Bose–Hubbard model on the four-dimensional hypercubic lattice at filling 2

Each site of the infinite four-dimensional hypercubic lattice holds any number of bosons, n = b†b. A site has 8 neighbours.
H = −Σ_⟨ij⟩ K_ij + Σ u_i, with K_ij = b_i†b_j + h.c. and u = 20n(n − 1).
Bound e, the lowest energy per site at mean density ⟨n⟩ = 2.

Bounds and percentage ranges are rounded outwards (lower ends down, upper ends up). Gaps and other percentages come from the printed numbers.

Anderson's bound writes H as a sum of overlapping cluster Hamiltonians h, each at least its lowest level. A chemical potential handles the density: replacing u by v = u − 44n shifts e by −88. Each h conserves N = Σ n, so small N can be diagonalized (levels at or near the minimum are rounded down, to certified floors). For the tail of large N, h is bounded by a sum of one-site floors, since ±K_ij ≤ n_i + n_j.
A bond has h = −K₁₂ + (1/8)(v₁ + v₂). On |2, 2⟩, |3, 1⟩, |4, 0⟩ (symmetrized) it is [−12, −2√3, 0; −2√3, −7, −2; 0, −2, 8]. For N = 0…4 the lowest levels are 0, −6.5, −11.702, −13.745, −13.8107. For whole n the floor is 2.5n² − 9n ≥ 3n − 14 on each end, so h ≥ 3N − 28, which is at least −13 from N = 5 on. So e ≥ 88 + 4 × (−13.8107) ≥ 32.757.

For the star of bonds around a site, let h be 0.57u − 31.9n at the centre, plus the mean of 0.43u − 22.1n − 4K over its 8 neighbours. For N = 0…20 the lowest levels are 0, −31.968, −41.587, −45.13, −48.472, −51.649, −54.673, −57.548, −60.26, −62.783, −65.045, −66.773, −68.176, −69.329, −70.262, −70.987, −71.496, −71.7683, −71.759, −71.408, −70.747, and none is below −69.815 from there to N = 27. For whole n the floor is 11.4n² − 47.3n ≥ 3n − 55 on the centre and 1.075n² − 4.3375n ≥ 3n − 12.3375 on each of 8 tips, so h ≥ 3N − 153.7, which is at least −69.7 from N = 28 on. The stars add up to H with u replaced by u − 54n, so e ≥ 108 − 71.7683 ≥ 36.231.

Trial states bound e from above. The best Gutzwiller product of one-site states that was found has probabilities P(0), P(1), … ≈ 0.001, 0.144, 0.712, 0.139, 0.004, <0.001, … with |⟨b⟩| = 1.06. From its unrounded amplitudes, on-site energy 46.101 and hopping −8.983 give e ≤ 37.118. Products of clusters of 2 sites, holding 1/8 of the bonds, give 37.087. Those of 4 sites, holding 1/4 of the bonds, give 37.055.

In the table, a cluster's bonds first have equal weights within a class, each with its share of its ends. Then each u, n and bond gets its own weight. The chemical potential is optimized for every entry. Sectors up to the listed N are certified one by one, on symmetric states, which hold the lowest level by Perron–Frobenius. Gaps from the reweighted bounds to 37.055 are relative to T = 9.00, the size of the hopping energy in the cluster product.
clusters | sites | N ≤ | states in the largest sector | e ≥ (equal) | e ≥ (reweighted) | gap | seconds
bonds | 2 | 24 | 13 | 32.757 | 32.757 | 48% | 0.06
4-rings | 4 | 12 | 72 | 34.832 | 34.832 | 25% | 0.05
stars | 9 | 31 | 18083 | 36.201 | 36.241 | 9.0% | 9

Once averaged over the lattice's symmetries, a state has the same ⟨n⟩, ⟨u⟩ and ⟨K⟩ throughout each class, and reweighting exploits that. The optimum of the equally weighted stars has these uncertified averages:
part | averages | its best share of the class's u or K
α: 1 site of degree 8 | ⟨n⟩ = 2.00, ⟨u⟩ = 46.00 | 0.57
β: 8 sites of degree 1 | ⟨n⟩ = 2.00, ⟨u⟩ = 44.91 | 0.43
8 bonds α–β | ⟨K⟩ = 2.31 | 1.00
After reweighting, ⟨u⟩ = 45.56 on sites and ⟨K⟩ = 2.33 on bonds. Leaving the weights of n or of u unoptimized gives 36.213 or 36.201. With all weights free, also making equivalent sites agree on every P(n) up to n = 5 adds nothing visible. At the reweighted optimum (36.241) the 9-site cluster has N = 18, and P(n) ≈ 0.001, 0.132, 0.736, 0.128, 0.003, <0.001, … on a site of degree 8, against 0.001, 0.143, 0.714, 0.138, 0.004, <0.001, … in the cluster product. Thus 36.241 ≤ e ≤ 37.055, and the Gutzwiller bound is too high by 0.70% to 9.8% of T.

With the hopping scaled by s, using reweighted 4-rings:
s | e ≥ | Gutzwiller e ≤ | its largest |⟨b⟩|
1/4 | 39.695 | 40.000 | 0
1/2 | 38.735 | 40.000 | 0
3/4 | 37.080 | 39.078 | 0.89
5/4 | 32.169 | 34.683 | 1.14
3/2 | 29.239 | 31.971 | 1.19
2 | 22.896 | 26.038 | 1.24
As e is concave in s, the true hopping energy at s = 1 is at least (22.896 − 37.055)/1 = −14.159 and at most (37.055 − 39.695)/0.75 = −3.52.